Sturmian bounds for LiH₆⁸⁺ as a centred trigonal prism

Nucleus 1 (charge 3) is at (0,0,0); nuclei 2–4 (charge 1) are at height z = 2, 1.5 from the z axis, at azimuths 0°, 120° and 240°; nuclei 5–7 (charge 1) are at height z = −2, 1.5 from the z axis, at azimuths 0°, 120° and 240°. They are held fixed. An electron in ℝ³, at distances r₁, …, r₇ from them, has H = −½Δ − 3/r₁ − 1/r₂ − … − 1/r₇ in atomic units. We enclose its ground energy E.

Bounds are rounded outwards (lower ones down, upper ones up), and the ratios Mv/v up for E's lower bound and down for its upper one. Gaps and percentages of −E come from the printed bounds.

The point group D₃h makes the sites within {2–7} equivalent. The table gives the distances Rᵢⱼ, the potential of the other charges Zⱼ, and ⟨H⟩ (rounded up) in each nucleus's own 1s orbital. Distances, overlaps and matrices are shown rounded, but used unrounded.
site | to 1 | to 2 | to 3 | to 4 | to 5 | to 6 | to 7 | Σ Zⱼ/Rᵢⱼ | 1s energy
1 | 0 | 2.5 | 2.5 | 2.5 | 2.5 | 2.5 | 2.5 | 2.40 | −6.89
2 | 2.5 | 0 | 2.60 | 2.60 | 4 | 4.77 | 4.77 | 2.64 | −3.09
Site 1 gives E ≤ −6.89, and merging all 9 units of charge gives E ≥ −40.5.

In the inner product of −½Δ + k²/2, k/rᵢ = Σₙ Pᵢₙ/n, where Pᵢₙ projects on the n² Sturmians of shell n about site i (hydrogen orbitals, all with exponent k). So H ≥ −k²/2 exactly when K = Σ ZᵢPᵢₙ/n is at most k (Birman–Schwinger). Past shell N, replacing 1/n by 1/(N+1) raises K and gives a lower bound on E, while replacing it by 0 gives an upper bound. As Σₙ Pᵢₙ = 1, either leaves a finite matrix.

For N = 1, K ≤ 4.5 + ½Σ ZᵢPᵢ₁, and that sum's nonzero eigenvalues are those of Mᵢⱼ = S(Rᵢⱼ)Zⱼ, with the overlap S(R) = (1+kR)e^(−kR). For a positive v, the top one lies between the least and greatest (Mv)ᵢ/vᵢ (Collatz–Wielandt). At k = 6.1, S(2.5) = 3.9×10⁻⁶ and the rest are under 0.0005. With v = 1 the greatest ratio is 3.001. So K ≤ 4.5 + 3.001/2 ≤ 6.1, and E ≥ −18.605.
For the upper bound, K ≥ Σ ZᵢPᵢ₁. At k = 2.95, S(2.5) = 0.0052, S(2.60) = 0.0041 and the rest are under 0.0005. With v = 1 on {1} alone the least ratio is 3.000. So K reaches 3.000 ≥ 2.95, and E ≤ −4.35125.

More shells, with k tuned, give these bounds in interval arithmetic. Only functions invariant under D₃h are needed, as the ground state is positive.
N | functions | tail 9/(N+1) | lower | upper | gap/(−E) | time
1 | 2 | 9/2 | −18.1 | −4.5 | 198% | 30 ms
2 | 6 | 3 | −12.6 | −4.5 | 118% | 20 ms
3 | 14 | 9/4 | −10.2 | −4.6 | 82% | 20 ms
4 | 27 | 9/5 | −8.83 | −4.96 | 56% | 30 ms
6 | 72 | 9/7 | −7.61 | −6.02 | 23% | 40 ms
8 | 151 | 1 | −7.23 | −6.47 | 11% | 80 ms
12 | 447 | 9/13 | −7.02 | −6.74 | 4.1% | 0.4 s
16 | 990 | 9/17 | −6.96 | −6.82 | 2.0% | 1.6 s
20 | 1854 | 3/7 | −6.931 | −6.856 | 1.1% | 7.5 s
From N = 12 to 20 the gap falls like N^−2.6. At N = 20 the printed upper bound still doesn't beat site 1's single orbital, −6.89. An uncertified Ritz calculation in 310 Gaussians gives −6.900.

A cut only misprices the weight beyond it. Here, uncertified, are the N = 20 trial state's weights ⟨Pᵢₙ⟩ in percent, the Gaussians' ⟨1/rᵢ⟩ = −∂E/∂Zᵢ, and the same derivative of the N = 2 lower bound.
site | n=1 | 2 | 3 | 4 | 5 | 6 | 7 | 8 | n>8 | ⟨1/rᵢ⟩ | at N=2
1 | 94.8 | 5.1 | 0.1 | <0.1 | <0.1 | <0.1 | <0.1 | <0.1 | <0.1 | 3.00 | 5.00
2 | <0.1 | <0.1 | 0.5 | 3.3 | 11.9 | 20.9 | 16.8 | 9.3 | 37.3 | 0.400 | 1.67
So ⟨−½Δ⟩ ≈ −6.900 + 3×3.00 + 6×0.400 ≈ 4.5. Cutting only some sites from 12 shells to 2 drops the lower bound from −7.014 to −12.51 for {2–7} (80% of −E) and −7.014 for {1} (the same to these digits).

Changing the charge of {2–7}, at N = 12:
charge | E
0.25 | [−5.133, −5.051]
0.5 | [−5.77, −5.61]
0.75 | [−6.39, −6.17]
1 | [−7.02, −6.74]
1.25 | [−7.64, −7.31]
1.5 | [−8.27, −7.89]
E is concave in it, with slope −6⟨1/r₂⟩. So the chords from 1 to 0.25 and 1.5 prove 0.35 ≤ ⟨1/r₂⟩ ≤ 0.510.